Conserved strings in an Ising–XXZ model on a graph of six sites and seven bonds

Each site has a spin ½ with Pauli matrices X, Y, Z, and a string is a product of these. Find the lowest eigenvalue E₀, and the next, of
  (a) H = 2Z₁Z₂ + 2Z₂Z₃ + 3Z₃Z₄ + 3Z₃Z₅ + 3Z₄Z₅ + 3Z₄Z₆ + 3Z₅Z₆ + X₄X₆ + Y₄Y₆ + 4X₁X₂ + 4Y₁Y₂
  (b) H = −Z₁Z₂ − 3Z₂Z₃ − 2Z₃Z₄ − 2Z₃Z₅ − Z₄Z₅ − 2Z₄Z₆ − 2Z₅Z₆ + 4X₁X₂ + 4Y₁Y₂ + 2X₅X₆ + 2Y₅Y₆
  (c) H = Z₁Z₂ + 3Z₂Z₃ + 4Z₃Z₄ + 4Z₃Z₅ + 4Z₄Z₅ + 4Z₄Z₆ + 4Z₅Z₆ + 4X₁X₂ + 4Y₁Y₂ + X₄X₆ + Y₄Y₆

Lower bounds are rounded down. Percentages come from the rounded numbers as printed.

(a) A sum Σ aP of mutually anticommuting strings squares to Σ a², so it is at least −√(Σ a²). Splitting the terms into such groups,
  4Y₁Y₂ + 2Z₂Z₃ ≥ −√(16 + 4) = −2√5
  3Z₄Z₅ + X₄X₆ ≥ −√(9 + 1) = −√10
  3Z₅Z₆ + Y₄Y₆ ≥ −√(9 + 1) = −√10
  4X₁X₂ + 2Z₁Z₂ + 3Z₃Z₄ + 3Z₃Z₅ + 3Z₄Z₆ ≥ −15 (term by term)
and E₀ ≥ −15 − 2√5 − 2√10 ≥ −25.7967.

The independent strings q₁ = Z₁Z₂, q₂ = Z₃Z₅ and q₃ = Z₄Z₆ commute with each other and with every term, so each can be set to ±1. Since Z₄Z₅ = q₂·Z₃Z₄, Z₅Z₆ = q₂q₃·Z₃Z₄, Y₄Y₆ = −q₃·X₄X₆, Y₁Y₂ = −q₁·X₁X₂, Z₁Z₂ = q₁, Z₃Z₅ = q₂, Z₄Z₆ = q₃,
  H = 2q₁ + 3q₂ + 3q₃ + 2Z₂Z₃ + (4 − 4q₁)X₁X₂ + (3 + 3q₂ + 3q₂q₃)Z₃Z₄ + (1 − q₃)X₄X₆.
Here Z₂Z₃ and X₁X₂ anticommute, and Z₃Z₄ and X₄X₆ anticommute, while the two groups commute. In a sector both groups and their product are traceless, so each gives a square root with either sign.

Each row is a sector. Its lowest level is the constant, if any, minus the length of each vector of coefficients.
q₁ q₂ q₃ | constant | coefficients of Z₂Z₃, X₁X₂ | coefficients of Z₃Z₄, X₄X₆ | lowest level
+ + + | 8 | (2, 0) | (9, 0) | −3
+ + − | 2 | (2, 0) | (3, 2) | −√13 ≈ −3.606
+ − + | 2 | (2, 0) | (−3, 0) | −3
+ − − | −4 | (2, 0) | (3, 2) | −6 − √13 ≈ −9.606
− + + | 4 | (2, 8) | (9, 0) | −5 − 2√17 ≈ −13.246
− + − | −2 | (2, 8) | (3, 2) | −2 − √13 − 2√17 ≈ −13.852
− − + | −2 | (2, 8) | (−3, 0) | −5 − 2√17 ≈ −13.246
− − − | −8 | (2, 8) | (3, 2) | −8 − √13 − 2√17 ≈ −19.852

Each choice of the q's and of the roots' signs holds two states. So E₀ = −8 − √13 − 2√17 ≈ −19.8518, with two states. The next level is −2 − √13 − 2√17, and the gap is 6. The first bound was 30% too low.

(b) Grouping the terms,
  4Y₁Y₂ − 3Z₂Z₃ ≥ −√(16 + 9) = −5
  −2Z₃Z₅ + 2X₅X₆ ≥ −√(4 + 4) = −2√2
  −2Z₄Z₆ + 2Y₅Y₆ ≥ −√(4 + 4) = −2√2
  4X₁X₂ − Z₁Z₂ − 2Z₃Z₄ − Z₄Z₅ − 2Z₅Z₆ ≥ −10 (term by term)
and E₀ ≥ −15 − 4√2 ≥ −20.6569.

The independent strings q₁ = Z₁Z₂, q₂ = Z₃Z₄ and q₃ = Z₅Z₆ commute with each other and with every term, so each can be set to ±1. Since Z₄Z₅ = q₂·Z₃Z₅, Z₄Z₆ = q₂q₃·Z₃Z₅, Y₁Y₂ = −q₁·X₁X₂, Y₅Y₆ = −q₃·X₅X₆, Z₁Z₂ = q₁, Z₃Z₄ = q₂, Z₅Z₆ = q₃,
  H = −q₁ − 2q₂ − 2q₃ − 3Z₂Z₃ + (4 − 4q₁)X₁X₂ + (−2 − q₂ − 2q₂q₃)Z₃Z₅ + (2 − 2q₃)X₅X₆.
Here Z₂Z₃ and X₁X₂ anticommute, and Z₃Z₅ and X₅X₆ anticommute, while the two groups commute. In a sector both groups and their product are traceless, so each gives a square root with either sign.

q₁ q₂ q₃ | constant | coefficients of Z₂Z₃, X₁X₂ | coefficients of Z₃Z₅, X₅X₆ | lowest level
+ + + | −5 | (−3, 0) | (−5, 0) | −13
+ + − | −1 | (−3, 0) | (−1, 4) | −4 − √17 ≈ −8.123
+ − + | −1 | (−3, 0) | (1, 0) | −5
+ − − | 3 | (−3, 0) | (−3, 4) | −5
− + + | −3 | (−3, 8) | (−5, 0) | −8 − √73 ≈ −16.544
− + − | 1 | (−3, 8) | (−1, 4) | 1 − √17 − √73 ≈ −11.667
− − + | 1 | (−3, 8) | (1, 0) | −√73 ≈ −8.544
− − − | 5 | (−3, 8) | (−3, 4) | −√73 ≈ −8.544

Each choice of the q's and of the roots' signs holds two states. So E₀ = −8 − √73 ≈ −16.5440, with two states. The next level is −13, and the gap is −5 + √73 ≈ 3.5440. The first bound was 25% too low.

(c) Grouping the terms,
  4Y₁Y₂ + 3Z₂Z₃ ≥ −√(16 + 9) = −5
  4Z₄Z₅ + X₄X₆ ≥ −√(16 + 1) = −√17
  4Z₅Z₆ + Y₄Y₆ ≥ −√(16 + 1) = −√17
  4X₁X₂ + Z₁Z₂ + 4Z₃Z₄ + 4Z₃Z₅ + 4Z₄Z₆ ≥ −17 (term by term)
and E₀ ≥ −22 − 2√17 ≥ −30.2463.

The independent strings q₁ = Z₁Z₂, q₂ = Z₃Z₅ and q₃ = Z₄Z₆ commute with each other and with every term, so each can be set to ±1. Since Z₄Z₅ = q₂·Z₃Z₄, Z₅Z₆ = q₂q₃·Z₃Z₄, Y₁Y₂ = −q₁·X₁X₂, Y₄Y₆ = −q₃·X₄X₆, Z₁Z₂ = q₁, Z₃Z₅ = q₂, Z₄Z₆ = q₃,
  H = q₁ + 4q₂ + 4q₃ + 3Z₂Z₃ + (4 − 4q₁)X₁X₂ + (4 + 4q₂ + 4q₂q₃)Z₃Z₄ + (1 − q₃)X₄X₆.
Here Z₂Z₃ and X₁X₂ anticommute, and Z₃Z₄ and X₄X₆ anticommute, while the two groups commute. In a sector both groups and their product are traceless, so each gives a square root with either sign.

q₁ q₂ q₃ | constant | coefficients of Z₂Z₃, X₁X₂ | coefficients of Z₃Z₄, X₄X₆ | lowest level
+ + + | 9 | (3, 0) | (12, 0) | −6
+ + − | 1 | (3, 0) | (4, 2) | −2 − 2√5 ≈ −6.472
+ − + | 1 | (3, 0) | (−4, 0) | −6
+ − − | −7 | (3, 0) | (4, 2) | −10 − 2√5 ≈ −14.472
− + + | 7 | (3, 8) | (12, 0) | −5 − √73 ≈ −13.544
− + − | −1 | (3, 8) | (4, 2) | −1 − 2√5 − √73 ≈ −14.016
− − + | −1 | (3, 8) | (−4, 0) | −5 − √73 ≈ −13.544
− − − | −9 | (3, 8) | (4, 2) | −9 − 2√5 − √73 ≈ −22.016

Each choice of the q's and of the roots' signs holds two states. So E₀ = −9 − 2√5 − √73 ≈ −22.0161, with two states. The next level is −10 − 2√5, and the gap is −1 + √73 ≈ 7.5440. The first bound was 37% too low.